Certifying the spin gap of a C₁₁H₁₁ radical with one square in the Pariser–Parr–Pople model

The molecule is C₁₁H₁₁, with the SMILES [CH2]C=CC=CC1=CC(C=C)=C1. Its 11 carbons, numbered in that order, have one π orbital each, and the 11 bonds are 1–2–…–10, 6–11 and 8–11. The Hamiltonian is H = −t Σ hᵢⱼ + U Σ nᵢ↑nᵢ↓ + Σ Vᵢⱼ(nᵢ − 1)(nⱼ − 1), where hᵢⱼ = Σσ (c†ᵢσ cⱼσ + h.c.) hops along a bond. Here t = 2.4 eV and U = 11.26 eV. The geometry is idealized as flat, with bonds of 1.4 Å, regular rings, radial bonds from the rings and 120° angles in the chains; 1–2–3–4, 2–3–4–5, 3–4–5–6, 4–5–6–7 and 11–8–9–10 are trans. The last sum has each pair of atoms once. At r Å apart, Vᵢⱼ is Ohno's form U/√(1 + (Ur/14.4)²) rounded to 0.01 eV, which at the shortest distances gives 7.59 eV at 1.40 Å, 6.11 eV at 1.98 Å and 5.25 eV at 2.425 Å.

For 11 π electrons in this finite lattice model, E(S) is the lowest energy with total spin S. Which spin lies lowest, and by how much?

Bounds are rounded outwards (lower ones down, upper ones up). Gaps and percentages come from the rounded numbers.

The Hückel levels are ±5.517, ±4.195, ±3.167, ±2.190, ±0.701 and 0 eV, so 11 free electrons leave an open shell, with one in the orbital at 0 eV. That level is spanned by |7⟩ − |11⟩. Atoms 1, 3, 5, 7, 9 and 11 form one sublattice, against five in the other, so Ovchinnikov's rule suggests S = 1/2. The table has the first four of the six possible spins.

S | multiplets | free electrons | E(S) ≤ (Lanczos vector)
1/2 | 104,544 | −31.54 | −22.291
3/2 | 81,675 | −30.14 | −21.231
5/2 | 24,200 | −25.76 | −17.930
7/2 | 2,904 | −19.42 | −13.463

The trial states suggest Δ = E(3/2) − E(1/2) ≈ 1.060 eV, but a positive lower bound on Δ needs a lower bound on E(3/2) above −22.291 eV. We minimize ⟨H⟩ over moments for which ⟨A†B⟩ is a positive semidefinite matrix, and verify the dual solution in interval arithmetic. The sector enters as ⟨A†Z⟩ = 0 for Z = Σnᵢ − 11 and the total Sᶻ − S and S⁺, which annihilate a multiplet's top state. Moments are averaged over particle–hole conjugation. Rung 0 draws A and B from 1, cᵢσ, nᵢ, nᵢ↑nᵢ↓, cᵢ↑cᵢ↓ and the spins Sᵢ, and each later rung adds a family, all together with adjoints, spin-rotated images and i ↔ j.

rung | added | moments | seconds | E(1/2) ≥ | E(3/2) ≥ | Δ ≥ | Δ ≤
0 | – | 462 and 462 | 0.3 | −31.543 | −30.140 | −7.849 | 10.312
1 | nᵢ↓cᵢ↑ on the 11 atoms | 627 and 627 | 0.5 | −26.455 | −25.207 | −2.916 | 5.224
2 | c†ᵢσ cⱼσ′ and cᵢσ cⱼσ′ on the 11 bonds | 1543 and 1543 | 5.3 | −23.907 | −22.342 | −0.051 | 2.676
3 | Sᶻᵢcⱼ↑ + S⁻ᵢcⱼ↓ on the 11 bonds | 2107 and 2107 | 10 | −23.324 | −22.086 | 0.205 | 2.093
4 | nᵢcⱼ↑ on the 11 bonds | 3018 and 3018 | 30 | −22.991 | −21.798 | 0.493 | 1.760
5 | c†ⱼ↓cᵢ↑cᵢ↓ on the 11 bonds | 4263 and 4263 | 74 | −22.898 | −21.723 | 0.568 | 1.667

Rung 3 is the first to prove Δ > 0, and the last bracket is 104% as wide as the expected gap. For the other spins, rung 2 without the condition on S⁺ gives E(S) ≥ −18.934 eV for all S ≥ 5/2. So the ground state is a doublet, as the sublattice count suggested, and these bounds put every other spin at least 0.568 eV higher. The differences of each rung's two lower bounds, 1.248, 1.565, 1.238, 1.193 and 1.175 eV from rung 1 on, are only estimates. At rung 3, a rotation-invariant mixture with only ⟨S²⟩ ≥ 15/4 has 1007 moments and gives E(3/2) ≥ −23.387 eV, a loss of 1.301 eV. Keeping Sᶻ = 3/2 but dropping the condition on S⁺ gives −22.090 eV, a loss of 0.004 eV.

Some uncertified moments at rung 5, beside the trial states', are:

moment | S = 1/2, optimum | S = 1/2, trial | S = 3/2, optimum | S = 3/2, trial
⟨Sᶻ₁⟩ | 0.044 | 0.031 | 0.229 | 0.229
⟨Sᶻ₂⟩ | −0.010 | −0.013 | −0.024 | −0.057
⟨Sᶻ₃⟩ | 0.038 | 0.038 | 0.183 | 0.215
⟨Sᶻ₄⟩ | −0.010 | −0.023 | 0.039 | 0.001
⟨Sᶻ₅⟩ | 0.032 | 0.049 | 0.111 | 0.125
⟨Sᶻ₆⟩ | −0.021 | −0.046 | 0.092 | 0.106
⟨Sᶻ₇⟩ | 0.220 | 0.272 | 0.271 | 0.273
⟨Sᶻ₈⟩ | −0.024 | −0.065 | 0.139 | 0.175
⟨h₁₂⟩ | 1.567 | 1.657 | 1.354 | 1.427
⟨h₂₃⟩ | 0.954 | 0.850 | 1.143 | 1.120
⟨h₃₄⟩ | 1.361 | 1.456 | 1.012 | 0.965
⟨h₄₅⟩ | 1.081 | 0.963 | 1.351 | 1.443
⟨h₅₆⟩ | 1.271 | 1.353 | 0.916 | 0.759
⟨h₆₇⟩ | 0.816 | 0.745 | 0.957 | 1.002
⟨h₆,₁₁⟩ | 0.827 | 0.757 | 0.958 | 1.004
⟨h₇₈⟩ | 0.997 | 1.042 | 0.827 | 0.786
electrons per orbital at −2.190 | 1.892 | 1.882 | 1.816 | 1.863
electrons per orbital at −0.701 | 1.648 | 1.715 | 1.087 | 1.046
electrons per orbital at 0.000 | 1.000 | 1.000 | 1.000 | 1.000
electrons per orbital at 0.701 | 0.352 | 0.285 | 0.913 | 0.954
electrons per orbital at 2.190 | 0.108 | 0.118 | 0.184 | 0.137

For the plain Hubbard model on the same graph, in units of t, the first rungs give these lower bounds on Δ.

model | E(1/2) ≤ | E(3/2) ≤ | difference | rung 1 | rung 2 | rung 3
Hubbard, U = 1t | −10.735 | −10.269 | 0.466 | 0.325 | 0.341 | 0.397
Hubbard, U = 2t | −8.768 | −8.369 | 0.399 | −0.016 | 0.049 | 0.214
Hubbard, U = 4t | −6.065 | −5.715 | 0.350 | −0.461 | −0.333 | 0.022